Cutting planes from counting electrons and coupling spins: 8 electrons in 7 orbitals of CuCO⁺ with its Cu–C bond stretched to 2.50 Å

CuCO⁺, with its Cu–C bond stretched from 1.75 to 2.50 Å. It lies along z. Bond lengths in Å: C–O 1.15. We keep 8 electrons in 7 localized RHF/def2-SVP orbitals, and freeze the other 34. Filled in the mean field: 1 = sp(O), 2 = sp(C), 3 = πx(C–O), 4 = πy(C–O). Empty: 5 = s(Cu), 6 = πx*(C–O), 7 = πy*(C–O).

H = Σ h_pq E_pq + ½ Σ (pq|rs)(E_pq E_rs − δ_qr E_ps), where E_pq = a_p†a_q + b_p†b_q, and a and b annihilate up and down electrons. Our bounds are for this finite model, defined by these rounded integrals, with h_pq = h_qp, (pq|rs) = (qp|rs) = (rs|pq) and all others zero. Repulsion integrals under 2 were replaced by their mean field. All energies are in millihartree.
h11 = −4875, h22 = −3406, h33 = −4502, h44 = −4502, h55 = −1544, h66 = −3719, h77 = −3719, h12 = 38, h15 = 62, h25 = 285, h36 = 469, h47 = 469
(11|11) = 903, (11|22) = 271, (11|33) = 625, (11|44) = 625, (11|55) = 135, (11|66) = 469, (11|77) = 469, (22|22) = 623, (22|33) = 364, (22|44) = 364, (22|55) = 243, (22|66) = 498, (22|77) = 498, (33|33) = 641, (33|44) = 587, (33|55) = 159, (33|66) = 529, (33|77) = 494, (44|44) = 641, (44|55) = 159, (44|66) = 494, (44|77) = 529, (55|55) = 286, (55|66) = 194, (55|77) = 194, (66|66) = 570, (66|77) = 523, (77|77) = 570
(13|13) = 66, (14|14) = 66, (16|16) = 42, (17|17) = 42, (23|23) = 16, (24|24) = 16, (25|25) = 23, (26|26) = 71, (27|27) = 71, (34|34) = 27, (36|36) = 144, (37|37) = 14, (46|46) = 14, (47|47) = 144, (56|56) = 4, (57|57) = 4, (67|67) = 24
(11|12) = 4, (11|15) = −19, (11|25) = −25, (11|36) = −197, (11|47) = −197, (22|12) = −3, (22|25) = −78, (22|36) = 103, (22|47) = 103, (33|12) = −4, (33|15) = −11, (33|25) = −41, (33|36) = −112, (33|47) = −96, (44|12) = −4, (44|15) = −11, (44|25) = −41, (44|36) = −96, (44|47) = −112, (55|15) = 2, (55|25) = 7, (55|36) = 26, (55|47) = 26, (66|12) = −6, (66|15) = −6, (66|25) = −65, (66|36) = 20, (66|47) = 12, (77|12) = −6, (77|15) = −6, (77|25) = −65, (77|36) = 12, (77|47) = 20
(12|36) = −3, (12|47) = −3, (13|16) = −49, (13|23) = −2, (13|26) = 4, (14|17) = −49, (14|24) = −2, (14|27) = 4, (15|36) = 6, (15|47) = 6, (16|23) = −4, (16|26) = −13, (17|24) = −4, (17|27) = −13, (23|26) = 32, (23|35) = −3, (23|56) = −6, (24|27) = 32, (24|45) = −3, (24|57) = −6, (25|36) = −18, (25|47) = −18, (26|35) = −6, (26|56) = −14, (27|45) = −6, (27|57) = −14, (34|37) = −8, (34|46) = −8, (34|67) = 17, (35|56) = 2, (36|47) = 117, (37|46) = 14, (37|67) = 4, (45|57) = 2, (46|67) = 4

How far can a lower bound on the energy E of the lowest singlet be raised by linear inequalities that can be derived by hand, with no new matrix conditions? The variational 2-RDM (two-electron reduced density matrix) lower bound, or bootstrap, is a semidefinite program. Its unknowns are the one- and two-body moments (expectation values), and it minimizes ⟨H⟩ under conditions that the true state meets. The moments that it finds, the minimizer, need not be those of any state. They can be taken real, and averaged over spin rotations and the changes of orbitals' signs that leave H unchanged. We start with the sum rules ⟨N⟩ = 8, ⟨E_pq N⟩ = 8⟨E_pq⟩ and ⟨S²⟩ = 0, and with ⟨O†O⟩ ≥ 0 for every O that removes two electrons (the P condition), adds two (Q) or moves one (G). At each step we try several further conditions, and keep the cheapest that gains at least two thirds as much as the best.

For orbital 1, say, n1 = E11, m1 = 2 − n1, S1 is its spin, and z1, s1 and d1 project on zero, single and double occupation. A configuration lists the number of electrons in each orbital. The upper bound comes from a truncated configuration-interaction (CI) trial state, here multireference CISD (up to two electrons moved from 2222000 or 2211011), at −20882.568. Its main configurations, with their weights rounded down, are 2222000 93.3%, 2211011 2.3%, 2202020 1.2%, 2220002 1.2%, 2022020 0.40%, 2022002 0.40%. We build several such states with the help of full CI, which is affordable here, and pick one with a small error. Full CI also guides the search, by showing how much is left to gain. Numbers are computed in floating point unless they are called proved. Proved bounds are rounded outwards. Unproved energies and gains can be off by 1 in their last digit, as we round them so that they add up. Working uses the printed numbers, an expectation value given without working uses the unrounded moments, and a 0 may be a small number rounded.

Step 1. P, Q and G give −20891.563, which leaves a gap of 8.995. We show a few of the moments, rounded, in units of 10⁻⁴. We mostly pick ones that differ a lot from the trial state's, or that a test below depends on.
moment | meaning | trial state | minimizer
n5 | electrons in s(Cu) | 28 | 236
z2 | sp(C) empty | 89 | 173
m2m3 | holes in sp(C) times holes in πx(C–O) | 15 | 446
S2·S3 | spin correlation of sp(C) and πx(C–O) | −5 | −26
S2·S6 | spin correlation of sp(C) and πx*(C–O) | 2 | 27
E32² | a pair from sp(C) to πx(C–O) | 147 | 195
E63E74 | electrons from πx(C–O) to πx*(C–O) and from πy(C–O) to πy*(C–O) | −2902 | −3230
Against the trial state, the minimizer changes the terms of H that move no electrons by +10.78. Among the others, it saves most on moving two electrons from πx(C–O) and πy(C–O) to πx*(C–O) and πy*(C–O) (−8.38), then a pair from sp(C) to πx*(C–O) (−3.63), then a pair from sp(C) to πy*(C–O) (−3.63).
With K = n5 + n6 + n7 electrons excited, ⟨K(K − 1)⟩/⟨K⟩ would be 1 for double excitations alone. It is 1.05 in the trial state and 2.05 in the minimizer, whose excitations come in larger bunches.

To find the numbered tests, we scan thousands of simple inequalities at the minimizer, and pick a few that it breaks, favouring short ones with a large estimated gain. For contrast, we sometimes add one that it meets.

(1) The spin of πx*(C–O) can couple to sp(C) only while that holds one electron, and S2·S6 is −¾ in a singlet and ¼ in a triplet. So S2·S6 ≤ ¼ s2.
⟨¼ s2 − S2·S6⟩ = ¼(33) − 27 = −18.75, which is impossible. The trial state gives 4.4. Mixing in 18.75/23.15 ≈ 81% of the trial state would repair it, so alone it can close at most that much of the gap.

(2) The spin of sp(C) can't pair fully with πx(C–O), πy(C–O) and s(Cu) at once. They have spin j ≤ 3/2, and its product with a spin ½ is at least −(j + 1)/2. So S2·(S3 + S4 + S5) ≥ −(5/4) s2.
⟨(5/4) s2 + S2·S3 + S2·S4 + S2·S5⟩ = (5/4)(33) + (−26) + (−26) + (−26) ≈ −37, which is impossible. The trial state gives 12. So alone it can close at most 37/49 ≈ 76% of the gap.

(3) An orbital that is empty or doubly occupied acts as a spin ½ (Anderson's pseudospin), which adding a pair flips. W = ¼[(n2 − 1)(n3 − 1) + (E23² + E32²)] is a product of the pseudospins of sp(C) and πx(C–O). It is ¼ or −¾ if neither is singly occupied, and otherwise 0. So W ≤ ¼(1 − s3).
⟨¼(1 − s3) − W⟩ = ⟨¼ m2 + ½ z3 − ¼ m2m3 − ½ E32²⟩ = ¼(378) + ½(157) − ¼(446) − ½(195) = −36, which is impossible. The trial state gives 43. So alone it can close at most 36/79 ≈ 46% of the gap.

A triangle inequality says that the probabilities of an occupation pattern on three spin orbitals and of its opposite have a nonnegative sum.
A condition's cost is its number of Lagrange multipliers: one for an equation or inequality, and r(r + 1)/2 for each spin block with r rows, which makes 3724 for P, Q and G. Its gain is the rise in the bound when we add it and solve again.
condition | cost | gain
(1) alone | 1 | 0.143
(2) alone | 1 | 0.582
(3) alone | 1 | 0.139
(1) for every choice of orbitals | 42 | 0.748
(3) for every choice of orbitals | 42 | 0.323
all triangle inequalities | 728 | 0.093
We keep (2) alone, and the gap falls to 8.413.

Step 2.
moment | meaning | trial state | minimizer
d7 | πy*(C–O) doubly occupied | 189 | 252
n5 | electrons in s(Cu) | 28 | 221
m2m3 | holes in sp(C) times holes in πx(C–O) | 15 | 406
m2m4 | holes in sp(C) times holes in πy(C–O) | 15 | 406
E73E64 | electrons from πx(C–O) to πy*(C–O) and from πy(C–O) to πx*(C–O) | 871 | 491
⟨K(K − 1)⟩/⟨K⟩ is 1.98, against 1.05 in the trial state.

(4) W = ¼[(n2 − 1)(n4 − 1) + (E24² + E42²)] is a product of the pseudospins of sp(C) and πy(C–O). It is ¼ or −¾ if neither is singly occupied, and otherwise 0. So W ≤ ¼(1 − s4).
⟨¼(1 − s4) − W⟩ = ⟨¼ m2 + ½ z4 − ¼ m2m4 − ½ E42²⟩ = ¼(364) + ½(165) − ¼(406) − ½(187) = −21.5, which is impossible. The trial state gives 43. So alone it can close at most 21.5/64.5 ≈ 33% of the gap.

(5) W = 3 S4·S7 − 5 S3·S7 vanishes unless πy*(C–O) has an unpaired electron. If only orbital 4 has one too, W ≥ −9/4, and if only 3 has, W ≥ −5/4. If both have, W is −½ in the quartet and −3 or 4 in the doublets. So W ≥ −3 s7.
⟨3 s7 + 3 S4·S7 − 5 S3·S7⟩ = 3(231) + 3(−169) − 5(83) = −229, which is impossible. The trial state gives 56. So alone it can close at most 229/285 ≈ 80% of the gap.

condition | cost | gain
(4) alone | 1 | 0.033
(5) alone | 1 | 0.041
(4) for every choice of orbitals | 42 | 0.094
(1) for every choice of orbitals | 42 | 0.166
(3) for every choice of orbitals | 42 | 0.094
(5) for every choice of orbitals | 210 | 0.118
We keep (1) for every choice of orbitals, and the gap falls to 8.247.

Step 3. The unit is now 10⁻⁵.
moment | meaning | trial state | minimizer
n5 | electrons in s(Cu) | 279 | 2163
z3 | πx(C–O) empty | 1394 | 1598
m2m3 | holes in sp(C) times holes in πx(C–O) | 146 | 3992
m3n6 | holes in πx(C–O) times electrons in πx*(C–O) | 8229 | 10587
E63E74 | electrons from πx(C–O) to πx*(C–O) and from πy(C–O) to πy*(C–O) | −29025 | −32261
⟨K(K − 1)⟩/⟨K⟩ is 1.96, against 1.05 in the trial state.

(6) Let T = S1 + S2 + S5, the spin of sp(O), sp(C) and s(Cu), and X = s5 − s1 − s2. If just 5 is singly occupied, X = 1 and a spin is left over, so T² ≥ ¾. Otherwise X ≤ 0. So T² ≥ ¾X.
⟨T² − ¾X⟩ = ⟨(3/2) s1 + (3/2) s2 + 2 S1·S2 + 2 S1·S5 + 2 S2·S5⟩ = (3/2)(44) + (3/2)(475) + 2(−28) + 2(−10) + 2(−308) = 86.5, so it holds. The trial state gives 208.

(7) X = n6 − m3, the electrons in πx(C–O) and πx*(C–O) less 2, takes integer values, so X² ≥ X.
⟨X⟩ = ⟨n6 − m3⟩ = 7346 − 6468 = 878
⟨X²⟩ = ⟨m3 + n6 + 2 z3 + 2 d6 − 2 m3n6⟩ = 6468 + 7346 + 2(1598) + 2(2330) − 2(10587) = 496
⟨½X(X − 1)⟩ = ½(496) − ½(878) = −191, which is impossible. The trial state gives 532. So alone it can close at most 191/723 ≈ 26% of the gap.

condition | cost | gain
(7) alone | 1 | 0.014
(7) for every choice of orbitals | 21 | 0.019
(4) for every choice of orbitals | 42 | 0.114
(6) for every choice of orbitals | 105 | 0.000
(5) for every choice of orbitals | 210 | 0.060
all triangle inequalities | 728 | 0.000
We keep (4) for every choice of orbitals, and the gap falls to 8.133.

Step 4. The unit is now 10⁻⁴.
moment | meaning | trial state | minimizer
d6 | πx*(C–O) doubly occupied | 189 | 240
n5 | electrons in s(Cu) | 28 | 199
m2m3 | holes in sp(C) times holes in πx(C–O) | 15 | 340
S4·S6 | spin correlation of πy(C–O) and πx*(C–O) | 38 | 64
E63E74 | electrons from πx(C–O) to πx*(C–O) and from πy(C–O) to πy*(C–O) | −2902 | −3145
Against the trial state, the minimizer changes the terms of H that move no electrons by +11.55. Among the others, it saves most on moving two electrons from πx(C–O) and πy(C–O) to πx*(C–O) and πy*(C–O) (−6.09), then a pair from πx(C–O) to πx*(C–O) (−3.91), then a pair from πy(C–O) to πy*(C–O) (−3.91).
⟨K(K − 1)⟩/⟨K⟩ is 1.85, against 1.05 in the trial state.

(8) W = 3 S3·S6 − 5 S4·S6 vanishes unless πx*(C–O) has an unpaired electron. If only orbital 3 has one too, W ≥ −9/4, and if only 4 has, W ≥ −5/4. If both have, W is −½ in the quartet and −3 or 4 in the doublets. So W ≥ −3 s6.
⟨3 s6 + 3 S3·S6 − 5 S4·S6⟩ = 3(256) + 3(−174) − 5(64) = −74, which is impossible. The trial state gives 56. So alone it can close at most 74/130 ≈ 57% of the gap.

condition | cost | gain
(8) alone | 1 | 0.049
(7) for every choice of orbitals | 21 | 0.000
(8) for every choice of orbitals | 210 | 0.100
(5) for every choice of orbitals | 210 | 0.100
We keep (8) for every choice of orbitals, and the gap falls to 8.033.

One more scan finds no promising inequality that differs much from the earlier tests, so we stop.

Erdahl's T1 condition is ⟨O†O + OO†⟩ ≥ 0 for any sum O of products of three annihilators. The three-body terms cancel. T2 is like T1, but for products of a creator followed by two annihilators. T2′ extends T2 by letting each of its two squares add its own single annihilators, on any of the same orbitals, to O.
These four additions cost 295, and close 11% of the gap. Leaving out each addition in turn would lose 0.000, 0.077, 0.154 and 0.100. So (2) could now be dropped. For comparison, P, Q and G would leave 3.765 with all of T1 at a cost of 6958, or 1.212 with all of T2′ at a cost of 74781. On top of all of T2′, our inequalities would add next to nothing.

For the conditions that we kept, the Lagrange multipliers write H as a constant plus terms with nonnegative expectation values (a sum-of-squares certificate, too long to print). Rounding them and the trial state, checking in exact arithmetic and rounding the result outwards proves −20890.601 ≤ E ≤ −20882.567.
Evaluating the certificate in the trial state shows where the remaining gap is, rounded so as to add up: 0.840 in P, 1.060 in Q, 5.370 in G, 0.170 in (1) for every choice of orbitals, 0.479 in (4) for every choice of orbitals and 0.114 in (8) for every choice of orbitals. The other condition has under 0.001. Full CI gives −20883.306, so 0.738 of the gap is the trial state's own error.